CO₃²⁹⁺ as a long rectangle: a lower bound from the local energy of a combination of Slater functions

An electron moves around these fixed nuclei, with positions (x, y, z) in bohr:
  1: charge 6 at (0.281, 0.14, 0)
  2: charge 8 at (0.281, −0.1, 0)
  3: charge 8 at (−0.199, 0.14, 0)
  4: charge 8 at (−0.199, −0.1, 0)
E is the ground-state energy. In atomic units, without the constant repulsion between the nuclei, H = −∇²/2 + V, where V is the sum over the nuclei of −(charge)/(distance from the nucleus). Write Δ for ∇².
A variational calculation with many Gaussians gives E ≈ −101.3 (computed). The task is to prove a lower bound without a basis set.

Terms that are alike share a coefficient, and are written as sums:
  Σ is over all the nuclei
  Σ_B is over nucleus 2
  Σ_K is over the pair (1, 2), 0.24 apart
  Σ_L is over the pair (3, 4), 0.24 apart
  Σ_M is over the pair (1, 3), 0.48 apart
  Σ_P is over the pair (2, 3), 0.54 apart
Inside a sum, a is the electron's distance from the first nucleus and b from the second. So |∇a| = 1 and Δa = 2/a, and c = ∇a·∇b is the cosine of the angle between the directions to the two nuclei. Also r² = x² + y² + z².

For a positive function P, which may have cusps but no kink across a surface, the local energy of φ = P is
  W = Hφ/φ = V − ΔP/(2P).
For any state ψ, integration by parts gives ⟨ψ|H − W|ψ⟩ = ∫|∇ψ − ψ∇φ/φ|²/2 ≥ 0, so E ≥ inf W (Barta's inequality). If P is a linear combination of fixed functions, W ≥ a given bound is one linear constraint on the coefficients for each point, so the best bound comes from linear programs, and needs no integrals. Only a few constraints are active. Adding a multiple of f to P changes W at the rate ((V − W)f − Δf/2)/P. The sum of these rates, weighted by the active constraints' Lagrange multipliers, is the rate at which the best bound starts to change, so it gives the coefficient's sign. The exception is an f that outgrows P far away, as a negative coefficient would then make P negative. Limits are for ε → 0⁺. Where W diverges, the constraint is that its leading coefficient is not negative, and the rates are those of that coefficient. The rates use the printed coefficients. Multipliers and optimized values are only computed. The multipliers add up to 1, apart from those where W diverges, and negligible ones are left out. “Proved” means that P > 0 and W ≥ the bound were verified for all configurations by interval arithmetic on boxes, with 1/r as a coordinate far away, and with each pole bounded through its coefficient. Proved bounds are rounded down, and the gaps and their percentages come from the bounds and E as printed.

Far away, W tends to −k²/2 if P falls off as exp(−kr), so the bound can only approach E if k ≤ √(−2E) ≈ 14.2. Start with equal orbitals on all the nuclei, P = Σ(exp(−13a)). At a nucleus, W has a pole with coefficient 13/P minus the charge. For one nucleus of each kind:
  nucleus 1: P ≈ 1.047, coefficient 6.416
  nucleus 2: P ≈ 1.047, coefficient 4.416
  nucleus 3: P ≈ 1.047, coefficient 4.416
  nucleus 4: P ≈ 1.047, coefficient 4.416
No pole is negative, and E ≥ −149 is proved, which leaves a gap of 48 to the computed E. W is lowest at (0.03, 0.01, 0), 0.25 from nucleus 4, which is constraint (1).

Each new term comes from a scan of simple ones, with exponents and constants sized from the variational calculation. Every candidate in turn is added, with all the coefficients roughly optimized, and is set aside if that fails or makes them very large. One of the rest is picked by how close its bound comes to the computed E, with a penalty for a long formula. The other candidates shown are sampled afterwards, favouring those that gain, but leaving out any that beat it or nearly tie. Pairs of the candidates shown are tried too, though some may be skipped. A pair is kept only if it looks clearly better than those tried that include the term picked and have no tiny coefficient. These tries are reported only when they are adopted.

Round 1. About 180 candidates are tried for a term βf, including these:
  f = Σ_P(ab exp(−10a − 10b)), Δf = Σ_P((2a/b + 2b/a − 20a(2 + c) − 20b(2 + c) + 2c + 200ab(1 + c)) exp(−10a − 10b)).
  f = Σ_B(a³ exp(−13a)), Δf = Σ_B((12a − 104a² + 169a³) exp(−13a)). It outgrows P far away, so β ≥ 0.
  f = Σ_K(exp(−6.5a − 6.5b)/(a + b)), Δf = Σ_K((−13/(a(a + b)) − 13/(b(a + b)) + 84.5(1 + c)/(a + b) − 2/(a(a + b)²) − 2/(b(a + b)²) + 26(1 + c)/(a + b)² + 4(1 + c)/(a + b)³) exp(−6.5a − 6.5b)).
  f = z² exp(−20√(0.02 + r²)), Δf = (2 + 400r²z²/(0.02 + r²) + 20r²z²/((0.02 + r²)√(0.02 + r²)) − 140z²/√(0.02 + r²)) exp(−20√(0.02 + r²)).
With all the coefficients optimized again:
  f | rate at (1) | best β | bound
  Σ_P(ab exp(−10a − 10b)) | 0.26 | 1300 | −135
  Σ_B(a³ exp(−13a)) | 0.29 | 37 | −140
  Σ_K(exp(−6.5a − 6.5b)/(a + b)) | −8.6 | −0.058 | −148
  z² exp(−20√(0.02 + r²)) | −0.45 | −2.4 | −147
Keep Σ_P(ab exp(−10a − 10b)), so that P = Σ(exp(−13a)) + β Σ_P(ab exp(−10a − 10b)).
With β = 1000, E ≥ −136 is proved, which leaves a gap of 35.

Round 2. About 180 candidates are tried for a term γf, including these:
  f = Σ_P((b² − a²) exp(−20b)), Δf = Σ_P((40a²/b − 120b − 400a² + 80ac + 400b²) exp(−20b)).
  f = Σ_P((a + b) exp(−6.5a − 6.5b)), Δf = Σ_P((2/a − 13(a + b)/a + 2/b − 13(a + b)/b − 26(1 + c) + 84.5(1 + c)(a + b)) exp(−6.5a − 6.5b)). It outgrows P far away, so γ ≥ 0.
  f = Σ_P(exp(−2.6a − 10.4b)), Δf = Σ_P((−5.2/a − 20.8/b + 6.76(17 + 8c)) exp(−2.6a − 10.4b)).
  f = Σ_P(exp(−6.5a − 13b)), Δf = Σ_P((−13/a − 26/b + 211.25 + 169c) exp(−6.5a − 13b)).
  f = Σ_L((a + b)² exp(−6.5a − 6.5b)), Δf = Σ_L((4(a + b)/a − 13(a + b)²/a + 4(a + b)/b − 13(a + b)²/b + 4(1 + c) − 52(1 + c)(a + b) + 84.5(1 + c)(a + b)²) exp(−6.5a − 6.5b)). It outgrows P far away, so γ ≥ 0.
  f = Σ_M((b² − a²) exp(−20b)), Δf = Σ_M((40a²/b − 120b − 400a² + 80ac + 400b²) exp(−20b)).
  f = Σ_L((b − a) exp(−13b)), Δf = Σ_L((−2/a + 2/b − 52 + 26a/b − 169a + 169b + 26c) exp(−13b)).
With all the coefficients optimized again:
  f | best γ | bound
  Σ_P((b² − a²) exp(−20b)) | 1.2 | −132
  Σ_P((a + b) exp(−6.5a − 6.5b)) | no gain (meaning under about 1% of what is left to gain)
  Σ_P(exp(−2.6a − 10.4b)) | 0.71 | −134
  Σ_P(exp(−6.5a − 13b)) | no gain
  Σ_L((a + b)² exp(−6.5a − 6.5b)) | no gain
  Σ_M((b² − a²) exp(−20b)) | 1.4 | −133
  Σ_L((b − a) exp(−13b)) | 1.8 | −124
Keep Σ_L((b − a) exp(−13b)), so that P = Σ(exp(−13a)) + β Σ_P(ab exp(−10a − 10b)) + γ Σ_L((b − a) exp(−13b)).
With γ = 1.8 and β = 800, E ≥ −124 is proved, which leaves a gap of 23.

Round 3. So far k = 13. Try other values in P = Σ(exp(−ka)) + β Σ_P(ab exp(−10a − 10b)) + γ Σ_L((b − a) exp(−kb)), optimizing the coefficients for each:
  k = 10: −123.4
  k = 11: −120.2
  k = 12: −121.3
  k = 13: −123.7
  k = 14: −129.4
Keep k = 11, so that P = Σ(exp(−11a)) + β Σ_P(ab exp(−10a − 10b)) + γ Σ_L((b − a) exp(−11b)).
With γ = 1.24 and β = 300, E ≥ −120.3 is proved, which leaves a gap of 19.

So far, P = Σ(exp(−11a)) + 300 Σ_P(ab exp(−10a − 10b)) + 1.24 Σ_L((b − a) exp(−11b))
gives E ≥ −120.3. The gap is 19% of the binding energy, −E.

The search went further. Those steps are left out, as each gained little or was not proved, but they did lead to a better bound. The best one proved is E ≥ −119, which leaves a gap of 18, and comes from
  P = Σ(exp(−11a)) + 300 Σ_P(ab exp(−10a − 10b)) + 1.07 Σ_L((b − a) exp(−11b)) + 10x² exp(−11√(0.1 + r²))/(0.1 + r²).